Gap at charge neutrality of a Dirac cone in a square superlattice with plane group p4gm

In the infinite plane, H = σ·p + U + mσz with p = −i∇ and

U = 0
m = 0.2 − 1.5 C₁ + 2 C₂
C₁ = sin 2x sin y − sin x sin 2y
C₂ = cos 2x cos 2y

The coordinates are the phases of the reciprocal basis vectors b₁ and b₂, the second anticlockwise of the first, and energies are in units of ħ|b₁| times the cone's velocity. Reciprocal vectors G = (h, j) have integer entries, and |G|² = h² + j². Number the bands in order as …, −1, 1, …, continuing from the bare cones. Bound Δ = min E₁(k) − max E₋₁(k).

Bounds, including those on ‖W‖ and |k| below, are rounded outwards (lower ones down, upper ones up). Percentages and bounds on Δ come from the printed numbers.

Subdivision bounds the two entries of W = U + mσz: −2.38 ≤ 0.2 − 1.5 C₁ + 2 C₂ ≤ 3.19 and −3.19 ≤ −0.2 + 1.5 C₁ − 2 C₂ ≤ 2.38. So ‖W‖ ≤ 3.19.

H has no lowest level, so a truncated matrix A gives no bound by itself. In the window |E| < 0.6, and for |k| ≤ 0.708, an omitted wave keeps a margin d = |G| − 0.708 − 3.19 − 0.6. If every d is positive, the omitted block of H − E has an inverse between ±1/d, even while W is being switched on. So by the Schur complement, with N states kept, bands −1 and 1 lie between levels N/2 and N/2 + 1 of A − R and the same levels of A + R, where R = Σ W|p⟩⟨p|W/d over the omitted states. A bound counts only if it falls inside the window. Where a coarse search puts the edges:

states | least d | E₋₁ at Γ, in A | certified | E₁ at Γ, in A | certified
18 | (√4 − 0.708) − 3.79 ≈ −2.50 | −0.2000 | no bound | 0.2000 | no bound
42 | (√8 − 0.708) − 3.79 ≈ −1.67 | −0.1402 | no bound | 0.1402 | no bound
90 | (√16 − 0.708) − 3.79 ≈ −0.50 | −0.1081 | no bound | 0.1081 | no bound
162 | (√26 − 0.708) − 3.79 ≈ 0.60 | −0.1239 | [−0.159, −0.090] | 0.1239 | [0.090, 0.159]
274 | (√45 − 0.708) − 3.79 ≈ 2.21 | −0.1236 | [−0.1267, −0.1207] | 0.1236 | [0.1207, 0.1267]

In A, E₋₁ is too low with 18 or 42 states and too high with 90 states, and E₁ is too low with 90 states and too high with 18 or 42 states. The lattice's symmetries, with the spin turned to match and time reversed for each reflection, leave 1/8 of the zone, a triangle with corners Γ = (0, 0), X = (1/2, 0) and M = (1/2, 1/2).

k | bare cones | E₋₁ | E₁
Γ | 0, 0 | [−0.127, −0.120] | [0.120, 0.127]
X | −0.50, 0.50 | [−0.402, −0.395] | [0.395, 0.402]
M | −0.71, 0.71 | [−0.519, −0.511] | [0.511, 0.519]

A is affine in k. On a triangle, the top Ritz value of A + R in the centre's states up to band −1 is convex, and so greatest at a corner. Six triangles give E₋₁ ≤ −0.110:

corners | top Ritz value there
Γ, (1/8, 0), (1/16, 1/16) | −0.110, −0.146, −0.134
(1/16, 1/16), (1/8, 0), (1/8, 1/8) | −0.135, −0.145, −0.176
(1/8, 0), (1/4, 0), (1/8, 1/8) | −0.150, −0.218, −0.167
(1/8, 1/8), (1/4, 0), (1/4, 1/4) | −0.176, −0.202, −0.285
(1/4, 0), X, (1/4, 1/4) | −0.219, −0.379, −0.258
(1/4, 1/4), X, M | −0.285, −0.338, −0.473

For E₁, add to A − R a large multiple of the projector on the centre's states up to band −1. By its rank, the least eigenvalue is still at most the level that bounds E₁. That is concave, and so least at a corner. Six triangles give E₁ ≥ 0.110:

corners | least eigenvalue there
Γ, (1/8, 0), (1/16, 1/16) | 0.110, 0.146, 0.134
(1/16, 1/16), (1/8, 0), (1/8, 1/8) | 0.135, 0.145, 0.176
(1/8, 0), (1/4, 0), (1/8, 1/8) | 0.150, 0.218, 0.167
(1/8, 1/8), (1/4, 0), (1/4, 1/4) | 0.176, 0.202, 0.284
(1/4, 0), X, (1/4, 1/4) | 0.219, 0.379, 0.258
(1/4, 1/4), X, M | 0.285, 0.338, 0.472

Conversely, E₋₁ ≥ −0.1267 at Γ and E₁ ≤ 0.1267 there too, so Δ ≤ 0.2534. The slack is the distance to that, as a share of its size. Now bisect the worst cell repeatedly, each half keeping its parent's bound if that is better.

triangles | max E₋₁ ≤ | min E₁ ≥ | Δ ≥ | slack | time
6 + 6 | −0.110 | 0.110 | 0.220 | 13% | 2.2 s
24 + 24 | −0.120 | 0.120 | 0.240 | 5.3% | 8.6 s

So 0.240 ≤ Δ ≤ 0.2534. Discarding the cells whose bounds rule them out puts the maximum within 0.089 of Γ and the minimum within 0.089 of Γ, up to symmetry.